⁶⁷Ni in the p3/2–f5/2–p1/2–g9/2 shell model with a Gaussian force

⁶⁷Ni is modelled as eleven neutrons outside an inert ⁵⁶Ni core, in the finite basis of the orbits 1p3/2, 0f5/2, 1p1/2 and 0g9/2 at ε = 0, 0.8, 1.1 and 3.5 MeV. They interact only through the force v exp(−r₁₂²/(0.8 b)²), for oscillator orbitals of length b, with v = −32 MeV in spin singlets and 0 MeV in triplets. Bound the ground-state energy E, the lowest of 51,610 levels.

Bounds are rounded outwards (lower ones down, upper ones up). Gaps come from the printed numbers, and each set of other percentages is rounded to sum to 100%, counting any unlisted rest.

Some diagonal elements of the interaction V, in MeV:
f5/2–f5/2, J = 0, 2, 4: −1.15, −0.38, −0.16
f5/2–p1/2, J = 2, 3: −0.45, −0.04
f5/2–g9/2, J = 2…7: −0.01, −0.10, −0.01, −0.25, −0.01, −0.92
p1/2–p1/2, J = 0: −0.63
p1/2–g9/2, J = 4, 5: −0.02, −0.35
g9/2–g9/2, J = 0, 2, 4, 6, 8: −1.30, −0.50, −0.25, −0.16, −0.12
Between J = 0 pairs in p3/2, f5/2, p1/2, g9/2, V ≈ [−1.25, −0.47, −0.89, −0.59; −0.47, −1.15, −0.33, −1.11; −0.89, −0.33, −0.63, −0.42; −0.59, −1.11, −0.42, −1.30].

Average over all determinants of (p3/2)⁴ (f5/2)⁶ (p1/2)¹. Pair counts times means of the unrounded V are 6·(−0.5162) for p3/2–p3/2, 24·(−0.2308) for p3/2–f5/2, 4·(−0.4608) for p3/2–p1/2, 15·(−0.3000) for f5/2–f5/2 and 6·(−0.2113) for f5/2–p1/2. With Σε = 5.9, this centroid gives E ≤ −10.34.

H is the sum over 55 pairs of V + (ε₁ + ε₂)/10, whose lowest eigenvalues are at least −2.783 (J = 0⁺), −1.335 (J = 2⁺), −0.971 (J = 0⁺) and −0.550 (J = 4⁺). So E ≥ 55·(−2.783) ≥ −153.07. By Sasaki's bound one pair state holds at most (11 − 1)/2 = 5 pairs, so filling the multiplets gives E ≥ 5·(−2.783) + 25·(−1.335) + 5·(−0.971) + 20·(−0.550) ≥ −63.15.

Minimizing ⟨H⟩ over two-body density matrices that obey necessary conditions gives a lower bound. Coupled to good angular momentum, the matrix has 65 entries. D, Q and G require ⟨O†O⟩ ≥ 0 for O = aa, a†a† and a†a, and T1 and T2 require ⟨O†O + OO†⟩ ≥ 0 for a†a†a† and a†a†a, in blocks labelled by the rank and parity of O. Where a row's optimum clearly violates a block not yet imposed, one is named.
conditions | blocks, largest size | E ≥ | gap | violated eigenvalue | time
D | 13, 6 | −153.06 | 12994% | G(1⁺): −8.2 | 50 ms
DQ | 26, 6 | −145.43 | 12294% | G(1⁺): −4.5 | 70 ms
DG | 29, 9 | −12.58 | 106% | Q(2⁺): −0.034 | 0.1 s
DQG | 42, 9 | −12.54 | 102% | T2(5/2⁻): −0.035 | 0.1 s
+T1 | 63, 16 | −12.32 | 82% | T2(9/2⁺): −0.015 | 0.3 s
+T2 | 88, 50 | −12.19 | 70% | – | 2 s
From above, Hartree–Fock (0.1 s) gives −10.93 and diagonalization in the better parity sector (25,802 states, 2 s) gives −11.43. So −12.19 ≤ E ≤ −11.43 MeV, with the lower bound from the +T2 row, whose own certificate isn't printed. Gaps to that upper bound are shares of 1.09 MeV, the trial state's gain below the centroid.

In the trial state, the DQG certificate's squares make up its gap of 1.11 MeV (G 85%, D 9%, Q 6%). Of its 16 G blocks, these matter most. Listed, from unrounded values, are the lowest eigenvalue at the DQ optimum, the MeV lost if the block is dropped, its squares' value in the trial state, and the main transitions in its leading square.
block | eigenvalue | loss | value | transitions
(1⁺) | −4.50 | 1.3 | 0.40 | 80% g9/2→g9/2, 9% p3/2→p3/2, 4% f5/2→p3/2
(2⁻) | −4.50 | 0.33 | 0.07 | 96% g9/2→f5/2, 4% f5/2→g9/2
(3⁻) | −4.50 | 0.12 | 0.06 | 68% g9/2→p3/2, 28% g9/2→f5/2
(3⁺) | −4.50 | 0.081 | 0.21 | 95% g9/2→g9/2
(4⁻) | −4.50 | 0.043 | 0.05 | 49% g9/2→p1/2, 29% g9/2→p3/2, 19% g9/2→f5/2
(2⁺) | −4.50 | 0.017 | 0.07 | 33% p1/2→p3/2, 28% f5/2→p3/2, 16% f5/2→p1/2
(5⁻) | −4.50 | 0.015 | 0.03 | 50% g9/2→p1/2, 30% g9/2→f5/2, 17% g9/2→p3/2

The orbits' occupations (uncertified), and the number of pairs in the fullest J = 0 state, with I the total spin:
optimum | p3/2 | f5/2 | p1/2 | g9/2 | pairs | ⟨I²⟩
DQ | 2.00 | 3.00 | 1.00 | 5.00 | 55.00 | −1424.3
DQG | 3.86 | 4.95 | 1.85 | 0.34 | 1.38 | 0.02
+T1 | 3.86 | 4.93 | 1.78 | 0.42 | 1.53 | 0.1
+T2 | 3.86 | 4.97 | 1.78 | 0.39 | 1.52 | 0.5
Hartree–Fock | 4.00 | 5.00 | 2.00 | 0 | 1.00 | 8.8
diagonalization | 3.97 | 4.89 | 1.97 | 0.17 | 1.02 | 8.8
The +T2 optimum is still no state, as an odd number of nucleons has ⟨I²⟩ ≥ 3/4.

Neighbouring nuclei, with the same H, have these two lower bounds and upper bound:
nucleus | DQG | +T2 | E ≤
⁶⁵Ni | −9.79 | −9.62 | −8.75
⁶⁶Ni | −11.15 | −10.93 | −10.86
⁶⁷Ni | −12.54 | −12.19 | −11.43
⁶⁸Ni | −13.99 | −13.69 | −13.64
⁶⁹Ni | −13.94 | −13.69 | −12.90
Removing a neutron from ⁶⁷Ni changes E by 0.50 to 1.33 MeV. E(⁶⁶Ni) + E(⁶⁸Ni) − 2E(⁶⁷Ni) is between −1.76 and −0.12, so ⁶⁷Ni lies above its neighbours' mean.